First hole band in a continuum model of WSe₂/MoSe₂ at 2.5°

Take a moiré period of 7.6 nm and a mass of 0.43 mₑ, rounded so that a wave p = (h, j), in reciprocal vectors 60° apart, costs 81|p|² = 81(h² + hj + j²) meV. Summing over g = (1, 0), (−1, 1), (0, −1), and with illustrative couplings, one valley's holes see −16 Σ cos(g·r + 140°). K is (1/3, 1/3). With bands E₁(k) ≤ E₂(k) ≤ …, bound the first one's width W and the gap Δ = min E₂ − max E₁.

Bounds not marked as approximate are rounded outwards (lower ones down, upper ones up), scaled squared distances up and margins down. Percentages and bounds on W and Δ come from the printed numbers.

The potential is at least −45.2, so H ≥ 81|p|² − 45.2. Using that on the waves beyond a cutoff, in the Schur complement, gives a lower matrix to set against Ritz's. At Γ and ±K, combine each wave with its turns by 120°, which takes (1, 0) to (−1, 1), and by 240°, weighted by 1, ωᵐ and ω²ᵐ, with ω = exp(2πi/3). H conserves this rotation index m, and the waves with |p|² ≤ 1/3 give these small matrices:

k | m | diagonal entry | lowest level ≤ | with more waves
Γ | 0 | 0 | 0 | [−5.2, −5.1]
Γ | 1 | – | – | [71.7, 71.8]
Γ | 2 | – | – | [71.7, 71.8]
K | 0 | 27 − 16 cos 140° ≈ 39.26 | 39.3 | [36.2, 36.3]
K | 1 | 27 − 16 cos 260° ≈ 29.78 | 29.8 | [28.7, 28.8]
K | 2 | 27 − 16 cos 20° ≈ 11.96 | 12.0 | [8.7, 8.8]

Time reversal gives −K the levels of K, with m = 1 and 2 exchanged. In the whole zone |k| ≤ 1/√3, and one lower matrix serves for all levels below 69 if the omitted waves lie higher:

waves | omitted waves at least | upper − lower for E₁ and E₂ at the corners
13 | 81(√4 − 1/√3)² − 45.2 ≈ 119 | up to about 1.6
19 | 81(√7 − 1/√3)² − 45.2 ≈ 301 | up to about 0.010

The symmetry k → −k, the rotations and a mirror with complex conjugation leave 1/12 of the zone, a triangle with corners Γ = (0, 0), M = (1/2, 0) and K = (1/3, 1/3). Cut it into cells, and let μ ≤ E₁ be the lower matrix's least eigenvalue. For any point c, μ − 81|k − c|² is concave in k, so its least value at the corners bounds the whole cell. With rounded entries, four triangles give E₁ ≥ −5.3:

corners | μ there | c | 81 × squared distance to c | least difference
Γ, (1/4, 0), (1/12, 1/12) | −5.2, −1.0, −3.7 | (0.02, 0) | 0.1, 4.3, 1.4 | −5.3
(1/12, 1/12), (1/4, 0), (1/6, 1/6) | −3.7, −1.0, 0.4 | (1/12, 1/12) | 0, 1.7, 1.7 | −3.7
(1/6, 1/6), M, K | 0.4, 6.5, 8.7 | (0.18, 0.16) | 0.1, 6.3, 6.5 | 0.2
(1/4, 0), M, (1/6, 1/6) | −1.0, 6.5, 0.4 | (0.24, 0.01) | 0.1, 5.3, 1.5 | −1.1

From above, freeze each cell's lowest state at its centre. Its energy is convex in k, so the corners prove E₁ ≤ 12.3:

corners | frozen state's energy there
Γ, M, (1/6, 1/6) | −3.8, 12.3, 0.6
(1/6, 1/6), (1/3, 1/12), (1/4, 1/4) | 0.9, 4.2, 6.5
(1/4, 1/4), (1/3, 1/12), K | 6.3, 5.2, 11.8
(1/3, 1/12), M, K | 5.6, 7.6, 11.8

E₂ is bounded from below like E₁, after adding to the lower matrix a large multiple of the projector on the centre's lowest state, which has rank one. Conversely, E₁ ≤ −5.131 at Γ, E₁ ≥ 8.745 at K and E₂ ≤ 25.510 at M, so Δ ≤ 16.765 and W ≥ 13.876. The slack is the distance to that, as a share of it. Now bisect the worst cell repeatedly, each half keeping its parent's bound if that is better. Here the corner values and distances aren't rounded.

triangles, at most | min E₁ ≥ | max E₁ ≤ | min E₂ ≥ | W ≤ | slack | time
4 | −5.2 | 12.3 | 22.6 | 17.5 | 26% | 63 ms
16 | −5.14 | 8.97 | 25.46 | 14.11 | 1.7% | 0.3 s
64 | −5.133 | 8.753 | 25.504 | 13.886 | 0.072% | 0.7 s

So 13.876 ≤ W ≤ 13.886 and 16.751 ≤ Δ ≤ 16.765 meV. The band is isolated, with Δ/W ≥ 1.2, and has m = 0, 2 and 1 at Γ, K and −K.

As the amplitude varies from its 16 meV, these are the lowest state's m and the least margin by which it lies below the next:

amplitude | Γ | K | −K
2 | 0, by 79 | 2, by 2.2 | 1, by 2.2
6 | 0, by 76 | 2, by 7.0 | 1, by 7.0
20 | 0, by 73 | 2, by 25 | 1, by 25
60 | 0, by 98 | 2, by 81 | 1, by 81